Weighted clusters for the spin-1/2 Heisenberg model on a 1/6-depleted square lattice, J = (1, 0.4, 0.8, −0.5)

Spins 1/2 sit on an infinite square lattice with 1/6 of its sites removed. Its 2D cell has ten sites (A1, A2, B1, B2, C1 to C4, D1, D2), and C4(1,0) is C4 shifted by (1,0) cells. Each cell's 16 bonds form four symmetry classes:
class 1, J₁ = 1: A1–C3, A1–C4(1,0), A2–C1, A2–C2(−1,0) (making three-site paths)
class 2, J₂ = 0.4: B1–D1, B1–D2(1,−1), B2–D1(0,1), B2–D2 (making chains)
class 3, J₃ = 0.8: B1–C1, B1–C2, B2–C3, B2–C4 (making three-site paths)
class 4, J₄ = −0.5: A1–C1, A1–C2, A2–C3, A2–C4 (making three-site paths)
H = Σ J Sᵢ·Sⱼ counts each bond once, with ħ = 1. Bound the ground-state energy per site, e.

Bounds are rounded outwards (lower ones down, upper ones up). Unless stated otherwise, gaps and percentages come from the printed numbers.

Let c₁, c₂, c₃, c₄ be the means of ⟨S·S⟩ over each class. Then e = 0.4 c₁ + 0.16 c₂ + 0.32 c₃ − 0.2 c₄. Adding angular momenta shows −c₄ ≥ −1/4 on a bond, 2c₁ ≥ −1 on a two-arm star (A1, C3, C4(1,0)) and c₂ + 2c₃ ≥ −5/4 on a three-arm star (B1, C1, C2, D1). Multiplying by 0.2, 0.2 and 0.16 and summing gives e ≥ −0.4500.

Any state bounds e from above. These repeat a unit along the given cell vectors, perhaps with commuting or disjoint gates on top, so that interval arithmetic can evaluate them on the infinite lattice.
optimized unit | repeated by | e ≤
20 unentangled spins | (1,0) (0,2) | −0.27 + 10⁻⁶
20 spins with 32 commuting gates exp(−iθSᶻSᶻ), one a bond, in local axes | (1,0) (0,2) | −0.3629
two 10-site clusters | (1,0) (0,2) | −0.3530
two 10-site clusters joined by four 4-site gates | (1,0) (0,2) | −0.3703

For Anderson's cluster bound, spread one cell's total couplings, 4 for c₁, 1.6 for c₂, 3.2 for c₃ and −2 for c₄, over the matching terms in a cluster, to make an operator W. Averaged over its symmetry copies, ⟨W⟩ = 10e in the ground state, so e ≥ λ/10 for its lowest eigenvalue λ. The weights can be tuned, and other terms added with weights that cancel over equivalent places, since neither changes that average. These are five of 46 clusters tried with tuned weights, each the best trade-off of bound and simplicity in its size range, except V, picked as a weaker contrast:
I, C1 with its three neighbours and three further sites: C1, A1, A2, B1, C2, C2(−1,0), D1
II, a class-3 bond with its five neighbours and two further sites: B1, C1, A1, C2, D1, A2, D2(1,−1), C2(−1,0), A2(1,0)
III, C1 with its three neighbours and seven further sites: C1, A1, A2, B1, C2, C3, C2(−1,0), D1, C4(1,0), D2(1,−1), A2(1,0)
IV, C1 with its three neighbours and nine further sites: C1, A1, A2, B1, C2, C3, C2(−1,0), D1, C4, C4(1,0), D2(1,−1), A2(1,0), B1(−1,0)
V, B1 with its four neighbours and eight further sites: B1, C1, C2, A1, D1, D2(1,−1), B2(0,−1), B2(1,−1), C3(0,−1), C4(1,−1), A1(0,−1), A2, A2(1,0)

The table has certified lower bounds on e, with the number of free weights in brackets. The gap is from a row's best bound to the best trial state's energy, relative to that energy's magnitude, 0.3703.
cluster | sites | bonds by class | equal weights | tuned weights | added pair terms | added four-site terms | gap | seconds
I | 7 | 2+1+2+2 | −0.4297 | −0.4172 (3) | none free | −0.4172 (4) | 13% | <0.1
II | 9 | 3+2+2+2 | −0.4158 | −0.4007 (5) | −0.3981 (13) | −0.3980 (112) | 7.5% | 1
III | 11 | 5+2+2+4 | −0.4076 | −0.3977 (9) | −0.3939 (26) | not run | 6.4% | 0.7
IV | 13 | 5+2+3+5 | −0.4234 | −0.3953 (11) | −0.3917 (37) | not run | 5.8% | 7
V | 13 | 4+4+4+2 | −0.4374 | −0.4183 (3) | −0.4119 (9) | not run | 11% | 2
On IV, tuned weights close 53% of the gap from −0.4234 and added pair terms 6.8%. The 11 sites of III beat the 13 of V by 0.018.

Number the sites of IV from 1 to 13. Each row's terms share its weight evenly.
for | terms | equal weight | mean in a ground state of that W | tuned weight
c₁ | 1–3 | 0.8 | −0.519 | 1.86
c₁ | 2–6 | 0.8 | −0.478 | 0.39
c₁ | 2–10 | 0.8 | −0.488 | 0.38
c₁ | 3–7 | 0.8 | −0.229 | 1.17
c₁ | 5–12 | 0.8 | −0.600 | 0.2
c₂ | 4–8 | 0.8 | −0.401 | 0.8
c₂ | 4–11 | 0.8 | −0.401 | 0.8
c₃ | 1–4 | 16/15 | −0.328 | 1.86
c₃ | 4–5 | 16/15 | −0.300 | 1.13
c₃ | 7–13 | 16/15 | −0.688 | 0.21
c₄ | 1–2 | −0.4 | 0.152 | −1.26
c₄ | 2–5 | −0.4 | 0.145 | −0.28
c₄ | 3–6 | −0.4 | 0.182 | −0.21
c₄ | 3–9 | −0.4 | 0.184 | −0.4
c₄ | 10–12 | −0.4 | 0.179 | 0.15
Equal weights let c₁ be −0.600 on 5–12 but −0.229 on the equivalent 3–7. Tuning gives these two terms the weights 0.20 and 1.2, and both means become −0.458 in a mixture of the tuned W's lowest states. For total Sᶻ = 1/2, 3/2, 5/2, 7/2, 9/2, W's lowest levels are −3.9525, −3.8868, −3.7706, −3.5549, −3.0786, and no other sector goes below the least of them. With these rounded weights, interval Cholesky factorization proves W ≥ −3.9525, so e ≥ −0.3953.

That optimum still tells apart operators that the lattice makes equivalent. Added terms equalize the sets (a), (b) and (c) in turn, each the best of up to four tried, using three of the 26 further free weights.
set | added terms | mean just before its turn | weight
(a) | S·S on 3–8 | −0.193 | 0.11
(a) | S·S on 11–12 | −0.366 | −0.11
(b) | S·S on 3–11 | −0.198 | 0.11
(b) | S·S on 8–12 | −0.322 | −0.11
(c) | S·S on 5–7 | 0.173 | −0.14
(c) | S·S on 9–10 | 0.218 | 0.14
The 15 earlier weights are now 1.84, 0.32, 0.29, 1.24, 0.31, 0.8, 0.8, 1.74, 1.25, 0.21, −1.21, −0.19, −0.15, −0.45, 0. With this rounding, W ≥ −3.9344, so e ≥ −0.3935, a gain of 0.0018. With unrounded weights, the three steps bring 43%, 29% and 28% of the gain. The table's −0.3917 comes from a separate certificate, with all 37 free weights tuned to seven decimals.

The best lower bound is the table's entry for IV with added pair terms, whose certificate isn't printed. So −0.3917 ≤ e ≤ −0.3703, which is 0.1003 to 0.1217 below the unentangled state's −0.27. Quantum Monte Carlo on 960 sites at temperature 1/40 gives an uncertified −0.3793 ± 0.0001, 58% of the way from the lower bound to the upper.
uncertified mean | optimum of cluster IV | best trial state | difference × coefficient in e
c₁ | −0.4539 | −0.4382 | 0.0063
c₂ | −0.3305 | −0.3038 | 0.0043
c₃ | −0.3771 | −0.3739 | 0.0010
c₄ | 0.1826 | 0.1342 | 0.0097
The last column adds up to 0.0213, which differs from cluster IV's gap of 0.0214 owing to rounding.

Retuning cluster IV, without added terms, at other values of J₃ gives these bounds, beside its uncertified means:
J₃ | e ≥ | c₁ | c₂ | c₃ | c₄
0.2 | −0.3220 | −0.48 | −0.48 | −0.19 | 0.19
0.4 | −0.3411 | −0.48 | −0.43 | −0.28 | 0.18
0.6 | −0.3662 | −0.47 | −0.38 | −0.34 | 0.18
1 | −0.4270 | −0.45 | −0.30 | −0.41 | 0.18
1.2 | −0.4604 | −0.44 | −0.27 | −0.43 | 0.18
1.6 | −0.5306 | −0.43 | −0.23 | −0.45 | 0.18
Used as a trial state at another J₃, the original ground state has energy e + (0.4 c₃)(J₃ − 0.8), which can't be below that row's bound. Since e ≤ −0.3703, J₃ = 1.6 gives c₃ ≥ (−0.5306 + 0.3703)/0.32 ≥ −0.501 and J₃ = 0.2 gives c₃ ≤ (−0.3220 + 0.3703)/(−0.24) ≤ −0.201.